Certifying the spin gap of a triakis tetrahedron in the Hubbard model

The eight sites have one orbital each, and the 18 bonds are 1–2–3–4, 1–3, 1–4, 1–5, 1–6, 1–7, 2–4, 2–5, 2–6, 2–8, 3–5, 3–7, 3–8, 4–6, 4–7 and 4–8. The Hamiltonian is H = −t Σ hᵢⱼ + U Σ nᵢ↑nᵢ↓, where hᵢⱼ = Σσ (c†ᵢσ cⱼσ + h.c.) hops along a bond. Here t = 1 and U = 3, so energies are in units of t.

For six electrons in this finite lattice model, E(S) is the lowest energy with total spin S. Which spin lies lowest, and by how much?

Bounds are rounded outwards (lower ones down, upper ones up). Gaps and percentages come from the rounded numbers.

The one-electron levels are −4.854, −0.618 (three times), 1.618 (three times) and 1.854, so six free electrons leave an open shell, with four in the three orbitals at −0.618.

S | multiplets | free electrons | E(S) ≤ (numerical eigenvector)
0 | 1,176 | −12.18 | −9.989
1 | 1,512 | −12.18 | −9.869
2 | 420 | −9.94 | −8.444
3 | 28 | −3.47 | −3.472

The trial states suggest Δ = E(1) − E(0) ≈ 0.120, but a positive lower bound on Δ needs a lower bound on E(1) above −9.989. We minimize ⟨H⟩ over moments for which ⟨A†B⟩ is a positive semidefinite matrix, and verify the dual solution in interval arithmetic. The sector enters as ⟨A†Z⟩ = 0 for Z = Σnᵢ − 6 and the total Sᶻ − S and S⁺, which annihilate a multiplet's top state. Moments are averaged over the 24 permutations of the sites that preserve H. Rung 0 draws A and B from 1, cᵢσ, nᵢ, nᵢ↑nᵢ↓, cᵢ↑cᵢ↓ and the spins Sᵢ, and each later rung adds a family, all together with adjoints, spin-rotated images and i ↔ j.

rung | added | moments | seconds | E(0) ≥ | E(1) ≥ | Δ ≥ | Δ ≤
0 | – | 30 and 52 | 0.07 | −12.181 | −12.181 | −2.192 | 2.312
1 | nᵢ↓cᵢ↑ on the 8 sites | 40 and 72 | 0.07 | −11.031 | −10.649 | −0.660 | 1.162
2 | Sᶻᵢcⱼ↑ + S⁻ᵢcⱼ↓ on the 18 bonds | 92 and 185 | 0.2 | −10.419 | −10.256 | −0.267 | 0.550
3 | Sᶻᵢcₖ↑ + S⁻ᵢcₖ↓ on the 10 pairs i, k two bonds apart | 138 and 296 | 0.5 | −10.185 | −10.068 | −0.079 | 0.316
4 | c†ⱼ↓cᵢ↑cᵢ↓ on the 18 bonds | 220 and 481 | 1.4 | −10.156 | −10.046 | −0.057 | 0.287
5 | nᵢcⱼ↑ on the 18 bonds | 330 and 707 | 3.2 | −10.132 | −10.013 | −0.024 | 0.263
6 | c†c and cc on all 28 pairs (the D, Q and G conditions) | 359 and 786 | 5.8 | −10.085 | −9.950 | 0.039 | 0.216

Rung 6 is the first to prove Δ > 0, and the last bracket is 148% as wide as the expected gap. For the other spins, rung 0 without the condition on S⁺ gives E(S) ≥ −9.945 for all S ≥ 2. So the ground state is a singlet, and these bounds put every other spin at least 0.039 higher. Here the sectors are small enough for verified Cholesky factorizations of H − E. With the numerical eigenvectors they give −9.9893 ≤ E(0) ≤ −9.9892 and −9.8698 ≤ E(1) ≤ −9.8697, so 0.1194 ≤ Δ ≤ 0.1196. The differences of each rung's two lower bounds, 0.382, 0.163, 0.117, 0.110, 0.119 and 0.135 from rung 1 on, are only estimates. At rung 6, a rotation-invariant mixture with only ⟨S²⟩ ≥ 2 has 359 moments and gives E(1) ≥ −10.024, a loss of 0.074. Keeping Sᶻ = 1 but dropping the condition on S⁺ gives −9.951, a loss of 0.001.

Some uncertified moments at rung 6, beside the symmetry-averaged trial states', are:

moment | S = 0, optimum | S = 0, trial | S = 1, optimum | S = 1, trial
⟨Sᶻ₁⟩ | 0.000 | 0.000 | 0.050 | 0.048
⟨Sᶻ₅⟩ | 0.000 | 0.000 | 0.200 | 0.202
⟨h₁₂⟩ | 0.533 | 0.546 | 0.536 | 0.545
⟨h₁₅⟩ | 0.693 | 0.690 | 0.691 | 0.690
electrons per orbital at −4.854 | 1.956 | 1.961 | 1.959 | 1.964
electrons per orbital at −0.618 | 1.279 | 1.282 | 1.276 | 1.278
electrons per orbital at 1.618 | 0.038 | 0.027 | 0.040 | 0.036
electrons per orbital at 1.854 | 0.091 | 0.111 | 0.092 | 0.094

For other values of U the first rungs give these lower bounds on Δ.

U | E(0) ≤ | E(1) ≤ | difference | rung 1 | rung 2 | rung 3 | rung 4 | rung 5 | rung 6
−8 | −28.800 | −23.920 | 4.880 | 3.270 | 3.514 | 3.841 | 4.013 | 4.352 | 4.518
−2 | −15.469 | −14.479 | 0.990 | 0.499 | 0.597 | 0.771 | 0.813 | 0.882 | 0.947
1 | −11.285 | −11.259 | 0.026 | −0.131 | −0.062 | −0.014 | −0.009 | 0.000 | 0.015
2 | −10.569 | −10.494 | 0.075 | −0.393 | −0.170 | −0.043 | −0.030 | −0.008 | 0.035
4 | −9.515 | −9.363 | 0.152 | −0.874 | −0.339 | −0.114 | −0.086 | −0.044 | 0.032
8 | −8.285 | −8.091 | 0.194 | −1.311 | −0.487 | −0.224 | −0.184 | −0.108 | −0.026
16 | −7.213 | −7.031 | 0.182 | −1.484 | −0.579 | −0.325 | −0.267 | −0.169 | −0.100